Barta bounds for the 2pπ level of FO¹⁶⁺ at R = 0.6

An electron in ℝ³ has H = −½Δ − 9/r_A − 8/r_B in atomic units, with A and B fixed 0.6 apart. With ξ = (r_A+r_B)/0.6 and η = (r_B−r_A)/0.6, 2pπ is ρe^(iφ)f(ξ)g(η), in cylindrical ρ and φ, where f has no node and g has no node. We enclose its energy E without any integral.

Bounds are rounded outwards (lower ones down, upper ones up). Gaps come from the printed bounds.

The atomic ψ = ρe^(iφ)exp(−(9/2)r_A) has Hψ/ψ = −81/8 − 8/r_B, which has no floor. With both cusps, ρe^(iφ)exp(−(9/2)r_A − 4r_B) has Hψ/ψ = −145/8 − 18cos θ, where AB subtends θ at the electron, so −289/8 ≤ E ≤ −1/8.

For E = −(50/9)p², 2r_Ar_B(H−E) acts on fg as the sum of
X = −(ξ²−1)∂² − 4ξ∂ + p²(ξ²−1) − 10.2ξ and Y = −(1−η²)∂² + 4η∂ + p²(1−η²) − 0.6η.
X's lowest eigenvalue α and Y's lowest β grow with p and cancel at 2pπ, so α + β ≥ 0 at some p proves E ≥ −(50/9)p². By Barta's inequality they lie within the ranges of Xf/f and Yg/g for positive trial functions.

From below, take p = 2.05, t = (ξ−1)/(ξ+1) in [0,1), and f = (ξ+1)^(0.49) e^(−2.05ξ)h(t). Then Xf/f has the term (4.1×2.49 − 10.2)ξ ≥ 0.009, and the rest is −2.989 − 0.7301t − [t(1−t)²h″ + (2 − 9.22t − 0.98t²)h′]/h. Put h = exp(∫v dt) with v = 0.08. That makes the rest
−3.149 + 0.0011t + 0.0912t² − 0.0064t³,
which runs from −3.1490 at t = 0 to −3.0631 at 1. Adding the ξ term's 0.009, α ≥ −3.140.
Put g = exp(∫v dη) with v = 0.22 + 0.9η. Then Yg/g = 4.2025 − 0.6η − 4.2025η² − (1−η²)(0.9484 + 0.396η + 0.81η²) + 4η(0.22 + 0.9η)
= 3.2541 − 0.116η − 0.4641η² + 0.396η³ + 0.81η⁴,
whose turning and end values are 3.3200 at η = −1, 3.1665 at −0.70, 3.2608 at −0.11, 3.1772 at 0.45 and 3.8800 at 1. So β ≥ 3.166, α + β ≥ 0.026, and E ≥ −(50/9)(2.05)² ≥ −23.35. Here and below, coefficients are shown rounded, but each step and value uses the exact ones.

From above, take p = 2.02, and f = (ξ+1)^(0.52) e^(−2.02ξ)h(t). Then Xf/f has the term (4.04×2.52 − 10.2)ξ ≤ −0.0192, and the rest is −3.1408 − 0.7904t − [t(1−t)²h″ + (2 − 9.04t − 1.04t²)h′]/h. Put h = exp(∫v dt) with v = 0.08. That makes the rest
−3.3008 − 0.0736t + 0.096t² − 0.0064t³,
whose turning and end values are −3.3008 at t = 0, −3.3153 at 0.40 and −3.2848 at 1. Adding the ξ term's −0.0192, α ≤ −3.304.
Put g = exp(∫v dη) with v = 0.15 + 0.82η. Then Yg/g = 4.0804 − 0.6η − 4.0804η² − (1−η²)(0.8425 + 0.246η + 0.6724η²) + 4η(0.15 + 0.82η)
= 3.2379 − 0.246η − 0.6303η² + 0.246η³ + 0.6724η⁴,
whose turning and end values are 3.2800 at η = −1, 3.1767 at −0.74, 3.2611 at −0.19, 2.9992 at 0.65 and 3.2800 at 1. So β ≤ 3.280, α + β ≤ −0.024, and E ≤ −(50/9)(2.02)² ≤ −22.66.

At p = 2.05, α's floor −3.140 becomes −3.72 without the coefficient 0.08. At p = 2.05, β's floor 3.166 becomes 2.82 without the coefficient 0.22 and −0.28 without the coefficient 0.9. Without (ξ+1)^(0.49), Xf/f would fall like −2ξ and give no bound.

Tuning p and the polynomials in the two exponents, of the listed degrees in t and η, gives these bounds on E. It starts from a fit to the finite-difference results below. The slack is how far the floors lie under α and β at the true p.
degrees | lower | upper | gap/(−E) | slack under α, β | time
0, 0 | −39.4 | −20.7 | 81% | 0.6, 4 | 4 ms
0, 1 | −36.2 | −21.0 | 66% | 0.6, 3 | 40 ms
1, 2 | −23.25 | −22.80 | 1.9% | 0.001, 0.07 | 80 ms
1, 3 | −23.19 | −22.89 | 1.3% | 0.001, 0.04 | 0.1 s
2, 4 | −23.113 | −23.079 | 0.15% | 6×10⁻⁵, 0.009 | 0.2 s
3, 6 | −23.0934 | −23.0908 | 0.011% | <10⁻⁶, 0.0005 | 0.1 s
4, 8 | −23.09235 | −23.09215 | 0.00087% | <10⁻⁶, 4×10⁻⁵ | 0.1 s

Finite differences, uncertified, give E ≈ −23.0922 and α = −β ≈ −3.208. At degree 2, the best Yg/g touches its floor at −0.70 (weight 0.26) and 0.45 (weight 0.74), the weights being the Lagrange multipliers of the search for the highest floor. As a distribution these have ⟨η⟩ = 0.15 and ⟨η²⟩ = 0.28, against the true 0.09 and 0.25.